Contact forces on a line: energy bounds for AAB, AAC and AABC with masses 6 : 3 : 1

Particles on a continuous line, at zero total momentum, have H = Σpᵢ²/2mᵢ − Σgᵢⱼ δ(xᵢ − xⱼ), with ħ = 1, masses m_A = 6, m_B = 3 and m_C = 1, and couplings g_AA = 2, g_AB = 4, g_AC = 1 and g_BC = 1. Like particles are bosons. Bound the bottom E of the spectrum of AAB, AAC and AABC, and test its stability.

Bounds given as decimals are rounded outwards (lower ones down, upper ones up), and decimal values of ε down. Percentages come from the printed numbers.

Pairs. If the kinetic energy is shared out as Σaᵢⱼpᵢⱼ², with pᵢⱼ conjugate to xᵢ − xⱼ, each attractive pair contributes at least −g²/4a. With μ the reduced mass, the naive a = 1/[2μ(N − 1)], for N particles, drops the pairs' overall motion, and Hall and Post's a = (mᵢ + mⱼ)/(2μΣm) does not. Their optimized version also mixes spectators' momenta into each pᵢⱼ (particles are numbered alphabetically). Percentages are gaps to the best upper bound, relative to its size.
For AAB, the attractive pairs AA and AB get a = (1/12, 1/8) and E ≥ −12 + 2 × (−32) = −76 (52%), or a = (2/15, 3/20) and E ≥ −15/2 + 2 × (−80/3) = −365/6 (21%). With p₁₂ = (p₁ − p₂)/2 and p₁₃ = (p₁ − p₃)/2 + (1/36)p₂, the shares can be a = (0.08705, 0.1785), rounded down, and E ≥ −56.31 (12%).
For AAC, the attractive pairs AA and AC get a = (1/12, 7/24) and E ≥ −12 + 2 × (−6/7) = −96/7 (80%), or a = (2/13, 49/156) and E ≥ −13/2 + 2 × (−39/49) = −793/98 (6.2%). With p₁₂ = (p₁ − p₂)/2 and p₁₃ = (p₁ − p₃)/2 + (11/24)p₂, the shares can be a = (0.16568, 0.28248), rounded down, and E ≥ −7.806 (2.5%).
For AABC, the attractive pairs AA, AB, AC and BC get a = (1/18, 1/12, 7/36, 2/9) and E ≥ −18 + 2 × (−48) + 2 × (−9/7) − 9/8 = −6591/56 (119%), or a = (1/8, 9/64, 49/192, 1/6) and E ≥ −8 + 2 × (−256/9) + 2 × (−48/49) − 3/2 ≥ −68.35 (27%). With p₁₂ = (p₁ − p₂)/2, p₁₃ = (p₁ − p₃)/2 + (1/40)p₂ + (1/10)p₄, p₁₄ = (p₁ − p₄)/2 + (163/345)p₂ + (329/690)p₃ and p₃₄ = (p₃ − p₄)/2 + (325/698)(p₁ + p₂), the shares can be a = (0.085635, 0.17894, 0.18523, 0.18434), rounded down, and E ≥ −60.45 (12%).

Orderings. Cut space into the orderings of the particles, and split each contact's g into shares y and y′ for the two orderings that meet there. In one ordering, give the particles numbers u that step up by y from left to right. Completing the squares |∂ᵢΨ + 2mᵢuᵢΨ|², with Σmu shifted to 0, absorbs those shares and leaves the energy ε = −2[Σmu² − (Σmu)²/Σm], so E ≥ min ε. One choice is y = g/2. Another is Barta's, 2mᵢuᵢ = −∂ᵢ ln ψ for ψ = exp(−Σκᵢⱼ|xᵢ − xⱼ|) with κ = μg, and then ε is ψ's local energy. Mirror images are counted together.
For AAB, κ = 6 (AA) and 8 (AB).
ordering | ε for y = g/2 | 2mu from ψ | its ε
AAB | −36 | −14, −2, 16 | −178/3
ABA | −96 | −14, 0, 14 | −98/3
Halving is limited by ABA, where u = (0, 2, 4) and E ≥ −2[108 − 30²/15] = −96 (92%). Barta's choice is limited by AAB, and gives E ≥ −178/3 (18%).
For AAC, κ = 6 (AA) and 6/7 (AC).
ordering | ε for y = g/2 | 2mu from ψ | its ε
AAC | −102/13 | −48/7, 36/7, 12/7 | −372/49
ACA | −6 | −48/7, 0, 48/7 | −384/49
Halving is limited by AAC, where u = (0, 1, 3/2) and E ≥ −2[33/4 − (15/2)²/13] = −102/13 (3.0%). Barta's choice is limited by ACA, and gives E ≥ −384/49 (2.9%).
For AABC, κ = 6 (AA), 8 (AB), 6/7 (AC) and 3/4 (BC).
ordering | ε for y = g/2 | 2mu from ψ | its ε
AABC | −1527/32 | −104/7, −20/7, 61/4, 69/28 | −60.88
AACB | −567/32 | −104/7, −20/7, 27/28, 67/4 | −66.31
ABAC | −3447/32 | −104/7, −3/4, 92/7, 69/28 | −35.92
ABCA | −1815/32 | −104/7, −3/4, 3/4, 104/7 | −37.17
ACAB | −1167/32 | −104/7, −3/4, −8/7, 67/4 | −65.55
BAAC | −1287/32 | −67/4, 8/7, 92/7, 69/28 | −64.31
Halving is limited by ABAC, where u = (0, 2, 4, 9/2) and E ≥ −2[513/4 − (69/2)²/16] = −3447/32 (100%). Barta's choice is limited by AACB, and gives E ≥ −66.31 (23%).

Best shares. Maximizing min ε, with y + y′ ≥ g at each contact, is a convex problem, whose solution is rounded here. The last column compares its multipliers with the orderings' probabilities in the best one-term trial state shown below, each rounded so that they add up to 1. For AAB:
ordering | y | ε | probability
AAB | 1, 2.55 | −50.66 | 0.704 / 0.667
ABA | 1.45, 1.45 | −50.46 | 0.296 / 0.333
So E ≥ −50.66, and with six decimals in y, E ≥ −50.60 (0.94%, 0.05 s).
For AAC:
ordering | y | ε | probability
AAC | 1, 0.437 | −7.621 | 0.887 / 0.889
ACA | 0.563, 0.563 | −7.608 | 0.113 / 0.111
So E ≥ −7.621, and with six decimals in y, E ≥ −7.61933 (0.0021%, 0.01 s).
For AABC:
ordering | y | ε | probability
AABC | 1, 2.55, −1.07 | −54.18 | 0.291 / 0.275
AACB | 1, 0.59, 2.07 | −54.33 | 0.050 / 0.045
ABAC | 1.44, 1.45, 0.07 | −54.43 | 0.255 / 0.292
ABCA | 1.56, 0.5, 0.93 | −54.24 | 0.042 / 0.048
ACAB | 0.82, 0.41, 2.44 | −54.19 | 0.052 / 0.048
BAAC | 2.56, 1, 0.18 | −54.08 | 0.310 / 0.292
So E ≥ −54.43, and with six decimals in y, E ≥ −54.22 (0.80%, 0.03 s).

Upper bounds. The state exp(−Σ c × gap between neighbours) is continuous if each rate c depends only on the two groups that the gap separates, and an ordering then has weight Π1/c, as does its mirror image.
For AAB, ψ has c = 14 (A|AB) and 16 (B|AA), and the weighted mean of its ε gives E ≤ −546/11. Rates (15, 15) give −50.00, and a sum of six such terms gives −50.13 (0.3 s).
For AAC, ψ has c = 48/7 (A|AC) and 12/7 (C|AA), and the weighted mean of its ε gives E ≤ −160/21. A sum of six such terms gives −7.61917 (0.01 s).
For AABC, ψ has c = 104/7 (A|ABC), 67/4 (B|AAC), 69/28 (C|AAB), 124/7 (AA|BC) and 437/28 (AB|AC), and the weighted mean of its unrounded ε gives E ≤ −53.25. Rates (16, 16, 2.6, 17, 16) give −53.56, and a sum of six such terms gives −53.79 (1.9 s).

Result. The same method bounds the fragments, whose energies are the break-up thresholds. For AAB, −50.60 ≤ E ≤ −50.13. The thresholds obey E(AB) ≥ −16 and E(AA) ≥ −6, so AAB is stable by at least 34. For AAC, −7.61933 ≤ E ≤ −7.61917. The thresholds obey E(AA) ≥ −6 and E(AC) ≥ −3/7, so AAC is stable by at least 1.6. For AABC, −54.22 ≤ E ≤ −53.79. The thresholds obey E(AAB) ≥ −50.60, E(ABC) ≥ −17.63, E(AC) + E(AB) ≥ −16.43 and E(AAC) ≥ −7.62, and the rest are no lower than the last, so AABC is stable by at least 3.1.